Squares of spin sums for a Heisenberg magnet on a graph of six sites and nine bonds

Site i has spin sᵢ and spin vector Sᵢ (ħ = 1). Enclose the lowest eigenvalue E₀ of
  (a) H = S₁·S₂ + S₁·S₃ + S₁·S₄ + S₂·S₄ + S₂·S₅ + S₃·S₄ + S₃·S₅ + S₄·S₆ + S₅·S₆, with all spins 5/2
  (b) H = S₁·S₂ + S₁·S₃ + 2S₁·S₄ + 2S₂·S₄ + 2S₂·S₅ + 2S₃·S₄ + 2S₃·S₅ + S₄·S₆ + S₅·S₆, with all spins 7/2

Bounds are rounded outwards (lower ones down, upper ones up). Percentages come from the rounded numbers as printed, and those for product states are rounded up.

(a) Each Sᵢ² is a number, so any diagonal may be added to the matrix of couplings. The diagonal (1, 3, 3, 2, 3, 2) makes it positive semidefinite:
  2H + S₁² + 3S₂² + 3S₃² + 2S₄² + 3S₅² + 2S₆² = (1/2)(S₄ + S₅ + 2S₆)² + (S₁ + S₂ + S₃ + S₄)² + (1/2)(S₄ − S₅)² + (1/2)(2S₂ − S₃ + S₅)² + (3/2)(S₃ + S₅)².
So E₀ ≥ −[35/4 + 3·(35/4) + 3·(35/4) + 2·(35/4) + 3·(35/4) + 2·(35/4)]/2 = −245/4 = −61.25. Not every square can vanish:
  (S₄ + S₅ + 2S₆)² ≥ 5. With A = S₄ + S₅ and B = S₆ it equals 2(A + B)² − A² + 2B², which is least when A + B, A and B have the spins 3/2, 4 and 5/2.
  (S₄ − S₅)² ≥ 5. With A = S₄ and B = S₅ it equals −(A + B)² + 2A² + 2B², which is least when the spins are 5, 5/2 and 5/2.
This adds [(1/2)·5 + (1/2)·5]/2, and E₀ ≥ −235/4 = −58.75.

For an upper bound, take coherent spins in a plane, with sites 1 to 6 at 0°, 180°, 180°, 0°, 0°, 180°. Each bond gives its coupling times sᵢsⱼ times a cosine. Leaving out any zeros, ⟨H⟩ = (25/4)·(−1) + (25/4)·(−1) + 25/4 + (25/4)·(−1) + (25/4)·(−1) + (25/4)·(−1) + (25/4)·(−1) + (25/4)·(−1) + (25/4)·(−1) = −175/4 = −43.75. For classical vectors of lengths sᵢ the same identity gives H ≥ −175/4, so this is a classical ground state.

To do better, take the state with
  S₁ + S₄ + S₅ (spin 15/2) and S₂ + S₃ + S₆ (spin 15/2) coupled to spin 0, with scalar product −255/4
In a group of sites at its largest spin p, Sᵢ acts as sᵢ/p times the group's spin, and an inner bond gives sᵢsⱼ. This gives ⟨H⟩ = −85/12 − 85/12 + 25/4 − 85/12 − 85/12 − 85/12 − 85/12 − 85/12 − 85/12 = −605/12 ≤ −50.4166.

Hence −58.75 ≤ E₀ ≤ −50.4166, a gap of 17% of the trial energy's depth below the spectrum's mean (at 0).

(b) The diagonal (1, 4, 4, 5, 5, 2) makes the couplings positive semidefinite:
  2H + S₁² + 4S₂² + 4S₃² + 5S₄² + 5S₅² + 2S₆² = (1/2)(S₄ + S₅ + 2S₆)² + (S₁ + S₂ + S₃ + 2S₄)² + (1/2)(S₄ − S₅)² + (S₂ + S₃ + 2S₅)² + 2(S₂ − S₃)².
So E₀ ≥ −[63/4 + 4·(63/4) + 4·(63/4) + 5·(63/4) + 5·(63/4) + 2·(63/4)]/2 = −1323/8 = −165.375. Also
  (S₄ + S₅ + 2S₆)² ≥ 7. With A = S₄ + S₅ and B = S₆ it equals 2(A + B)² − A² + 2B², which is least when the spins are 5/2, 6 and 7/2.
  (S₁ + S₂ + S₃ + 2S₄)² ≥ 27/4. With A = S₁ + S₂ + S₃ and B = S₄ it equals 2(A + B)² − A² + 2B², which is least when the spins are 3, 13/2 and 7/2.
  (S₄ − S₅)² ≥ 7. With A = S₄ and B = S₅ it equals −(A + B)² + 2A² + 2B², which is least when the spins are 7, 7/2 and 7/2.
  (S₂ + S₃ + 2S₅)² ≥ 7. With A = S₂ + S₃ and B = S₅ it equals 2(A + B)² − A² + 2B², which is least when the spins are 5/2, 6 and 7/2.
  (S₂ − S₃)² ≥ 7. With A = S₂ and B = S₃ it equals −(A + B)² + 2A² + 2B², which is least when the spins are 7, 7/2 and 7/2.
This adds [(1/2)·7 + 27/4 + (1/2)·7 + 7 + 2·7]/2, and E₀ ≥ −148.

For an upper bound, take coherent spins in a plane, with sites 1 to 6 at 0°, 90°, 90°, 240°, 270°, 90°. Then ⟨H⟩ = (49/2)·(−1/2) + (49/2)·(−√3/2) + (49/2)·(−1) + (49/2)·(−√3/2) + (49/2)·(−1) + (49/4)·(−√3/2) + (49/4)·(−1) = −147/2 − 245√3/8 ≤ −126.5440. For classical vectors the same identity gives H ≥ −1029/8, so no product state is more than 1.7% deeper.

To do better, take the state with
  S₂ + S₃ + S₆ (spin 21/2) and S₄ + S₅ (spin 7) coupled to spin 7/2 up, with scalar product −161/2 and ⟨S₂ᶻ⟩ = ⟨S₃ᶻ⟩ = ⟨S₆ᶻ⟩ = 161/54, ⟨S₄ᶻ⟩ = ⟨S₅ᶻ⟩ = −49/18
  S₁ᶻ = −7/2
The moments follow from a rule: if spins p and q are coupled to total spin S with Sᶻ = S, the first has the mean z component [S(S+1) + p(p+1) − q(q+1)]/(2S + 2). A bond between separate factors of the state gives ⟨Sᵢᶻ⟩⟨Sⱼᶻ⟩. This gives ⟨H⟩ = (−7/2)·(161/54) + (−7/2)·(161/54) + 2·(−7/2)·(−49/18) + 2·(−161/12) + 2·(−161/12) + 2·(−161/12) + 2·(−161/12) − 161/12 − 161/12 = −7343/54 ≤ −135.9814.

Hence −148 ≤ E₀ ≤ −135.9814, a gap of 8.8% of the trial energy's depth below the spectrum's mean (at 0).